Certified bond orders and charges of a seven-site cluster with seven bonds in the Hubbard model

The seven sites have one orbital each, and the seven bonds are 1–2, 4–5, 1–3, 1–4, 1–5, 1–6 and 1–7. The Hamiltonian is H = −t Σ hᵢⱼ + U Σ nᵢ↑nᵢ↓, where hᵢⱼ = Σσ (c†ᵢσ cⱼσ + h.c.) hops along a bond. Here t = 1 and U = 1, so energies are in units of t.

Consider the lowest state of this finite lattice model with eight electrons and total spin S = Sᶻ = 0, or the equal mixture if there are several. We bound its expectation values of 10 local operators X, such as h₄₅, n₂, n₄↑n₄↓ and S₄·S₅. A bond's order is ⟨hᵢⱼ⟩/2.

Bounds are rounded outwards (lower ones down, upper ones up). Ratios and percentages come from the printed numbers.

The one-electron levels are −2.681, −0.642, 0 (three times), 1 and 2.323, so eight free electrons leave an open shell, with four in the three orbitals at 0. A Lanczos vector of spin 0 over 1225 determinants shows that the lowest singlet has ⟨H⟩ ≤ −4.6695, against −4.5767 for the best determinant found, a correlation energy of 0.0928. So that singlet's ⟨X⟩ lies between the least and greatest values over all moments that obey its ceiling on ⟨H⟩, make ⟨A†B⟩ a positive semidefinite matrix, and have ⟨A†Z⟩ = 0 for Z = Σnᵢ − 8 and the total Sᶻ and S⁺. They are also invariant under spin rotations and the 48 permutations of the sites that preserve H. A and B run over 1, cᵢσ, nᵢ, nᵢ↑nᵢ↓, cᵢ↑cᵢ↓ and the spins Sᵢ and the families below, together with adjoints, spin-rotated images and i ↔ j.

level | added | moments | ⟨H⟩ ≥ | room under the ceiling | room/correlation energy | seconds for all X
1 | nᵢ↓cᵢ↑ on the 7 sites | 52 | −4.8367 | 0.1672 | 180% | 1.0
2 | Sᶻᵢcⱼ↑ + S⁻ᵢcⱼ↓ on the 7 bonds | 83 | −4.7155 | 0.0460 | 50% | 1.4
3 | Sᶻᵢcₖ↑ + S⁻ᵢcₖ↓ on the 14 pairs i, k two bonds apart; nᵢcⱼ↑ on the 7 bonds; c†ⱼ↓cᵢ↑cᵢ↓ on the 7 bonds | 215 | −4.6710 | 0.0015 | 1.6% | 4.4
4 | stationarity conditions, ⟨[H, A†B]⟩ = 0, true of any eigenstate, for A and B of the form cᵢ↑ or nᵢ↓cᵢ↑ | 215 | −4.6709 | 0.0014 | 1.5% | 4.1

Each end of each interval on ⟨X⟩ has its own verified certificate.

X | level 1 | level 2 | level 3 | level 4 | symmetry-averaged trial state
h₁₂ | [0.805, 0.982] | [0.855, 0.952] | [0.8943, 0.9122] | [0.9018, 0.9042] | 0.9035
h₁₄ | [0.25, 0.83] | [0.40, 0.71] | [0.5336, 0.5883] | [0.5589, 0.5620] | 0.5609
h₄₅ | [1.22, 1.95] | [1.62, 1.90] | [1.7680, 1.8125] | [1.7886, 1.7936] | 1.7919
h₄₅ − h₁₄ | [0.51, 1.67] | [0.96, 1.48] | [1.1851, 1.2745] | [1.2271, 1.2346] | 1.2310
n₂ | [1.12, 1.36] | [1.242, 1.322] | [1.2794, 1.2932] | [1.2854, 1.2868] | 1.2864
n₄ | [0.82, 1.21] | [0.874, 0.979] | [0.9132, 0.9289] | [0.9207, 0.9225] | 0.9211
n₂↑n₂↓ | [0.15, 0.36] | [0.276, 0.352] | [0.3157, 0.3297] | [0.3203, 0.3240] | 0.3230
n₄↑n₄↓ | [0.074, 0.260] | [0.116, 0.212] | [0.1542, 0.1713] | [0.1625, 0.1639] | 0.1630
S₁·S₄ | [−0.53, 0.53] | [−0.057, −0.012] | [−0.0342, −0.0268] | [−0.0309, −0.0299] | −0.0304
S₄·S₅ | [−0.62, 0.62] | [−0.476, −0.306] | [−0.4053, −0.3767] | [−0.3914, −0.3894] | −0.3906

Level 1 proves that ⟨h₄₅⟩ > ⟨h₁₄⟩. Subtracting level 4's intervals of h₄₅ and h₁₄ would give [1.2266, 1.2347], 1.08 times as wide as bounding the difference itself.

A worse trial state raises the ceiling. At level 3 the interval for h₁₄ then grows like this:

ceiling raised by | room | interval | width/√room
0 | 0.0015 | [0.5336, 0.5883] | 1.4
0.001 | 0.0025 | [0.5255, 0.5963] | 1.4
0.004 | 0.0055 | [0.5081, 0.6133] | 1.4
0.02 | 0.0215 | [0.4556, 0.6639] | 1.4

From the first row to the third, the width goes as the room to the power 0.50, near the ½ expected if the least energy at fixed ⟨X⟩ is quadratic in ⟨X⟩.